Weighted Anderson clusters for a spin-(½, ½, 5/2) Heisenberg strip with three sites, two triangles and one pendant spin per cell

Each cell n ∈ ℤ has spins aₙ, bₙ and cₙ of lengths ½, ½ and 5/2 (ħ = 1), and

H = Σₙ [aₙ·bₙ + aₙ·aₙ₊₁ + aₙ·bₙ₊₁ + bₙ·aₙ₊₁ + bₙ·cₙ].

Bound the ground-state energy per cell, e, by sharing each coupling among its copies in a finite cluster, equally and then optimally.

Gaps come from the printed, rounded bounds.

If the translates of K add up to H, then e is at least K's lowest level. All bounds are verified and rounded outwards. On the consecutive sites a₁, b₁, c₁, a₂, b₂ (written a₁…b₂), equal shares give

K = (1/2) (a₁·b₁ + a₂·b₂) + a₁·a₂ + a₁·b₂ + b₁·a₂ + b₁·c₁.

The sectors of K begin at −0.75 for total spin ½ (1 multiplet), −2.543 for 3/2 (4), −2.7935 for 5/2 (6), −1.497 for 7/2 (4) and 2.25 for 9/2 (1). So e ≥ −2.794.

The lowest multiplet has ⟨a₁·b₁⟩ = 0.03 and ⟨a₂·b₂⟩ = 0.17. To first order, moving part of a positive coupling to a copy with a higher mean raises the level. Optimizing and rounding gives

K = a₂·b₂ + a₁·a₂ + a₁·b₂ + b₁·a₂ + b₁·c₁.

The sectors of K begin at −0.75 for total spin ½, −2.648 for 3/2, −2.75 for 5/2, −1.294 for 7/2 and 2.25 for 9/2. So e ≥ −2.75.

Matrix-product states of bond dimension χ give e ≤ −2.255 (χ = 2), −2.372 (χ = 4), −2.377 (χ = 8), −2.378 (χ = 16) and −2.379 (χ = 32 to 48). For 8 of the 13 clusters tried, picked by their results, the table has the lower bound with equal shares, that level's total spin, and the bound with optimized shares. A gap is the distance to −2.379 as a fraction of |e| ≈ 2.379.

cluster | spins | states | equal shares | total spin | gap | optimized | gap | time
a₁…b₂ | 5 | 96 | −2.794 | 5/2 | 17% | −2.75 | 16% | 0.02 s
a₁…c₂ | 6 | 576 | −2.629 | 0 | 11% | −2.629 | 11% | 0.02 s
a₁…a₃ | 7 | 1152 | −2.613 | 9/2 | 9.8% | −2.483 | 4.4% | 0.2 s
b₁…b₃ | 7 | 1152 | −2.739 | ½ | 15% | −2.667 | 12% | 0.1 s
c₁…c₃ | 7 | 3456 | −2.629 | 5/2 | 11% | −2.629 | 11% | 0.03 s
a₁…b₃ | 8 | 2304 | −2.511 | 5 | 5.5% | −2.467 | 3.7% | 0.6 s
a₁…c₃ | 9 | 13824 | −2.489 | 13/2 | 4.6% | −2.457 | 3.3% | 4 s
a₁…a₄ | 10 | 27648 | −2.492 | 6 | 4.7% | −2.424 | 1.9% | 9 s

So −2.424 ≤ e ≤ −2.379. The lower bound comes from the row a₁…a₄, by a separate certificate that is not printed. Optimized, a₁…a₃ already beats the −2.489 of nine spins with equal shares.

On a₁…a₄, the rounded shares below, listed from left to right, prove e ≥ −2.425. This cluster's −2.424 in the table above uses the shares before rounding. At the optimum, some state of the lowest level gives all copies of a term one mean. The means are uncertified.

term | copies' means at equal shares | new shares | common mean at the optimum | trial state
aₙ·bₙ | −0.20, −0.03, 0.11 | 0.1, 0.35, 0.55 | 0.092 | 0.104
aₙ·aₙ₊₁ | −0.10, −0.30, −0.59 | 0.33, 0.46, 0.21 | −0.398 | −0.354
aₙ·bₙ₊₁ | −0.35, −0.33 | 0.31, 0.69 | −0.225 | −0.222
bₙ·aₙ₊₁ | −0.16, −0.12, −0.17 | 0.21, 0.35, 0.44 | −0.216 | −0.222
bₙ·cₙ | −1.69, −1.59, −1.61 | 0.05, 0.35, 0.6 | −1.677 | −1.685

With coupling J on bₙ·cₙ, the cluster a₁…b₂ has these rounded best shares. The upper bounds use χ ≤ 16.

J | equal-share bound | shares of aₙ·bₙ | e ≥ | e ≤
0.25 | −1.648 | 0, 1 | −1.636 | −1.196
0.5 | −1.983 | 0, 1 | −1.955 | −1.560
1.5 | −3.647 | 0, 1 | −3.598 | −3.231
2 | −4.510 | 0, 1 | −4.459 | −4.093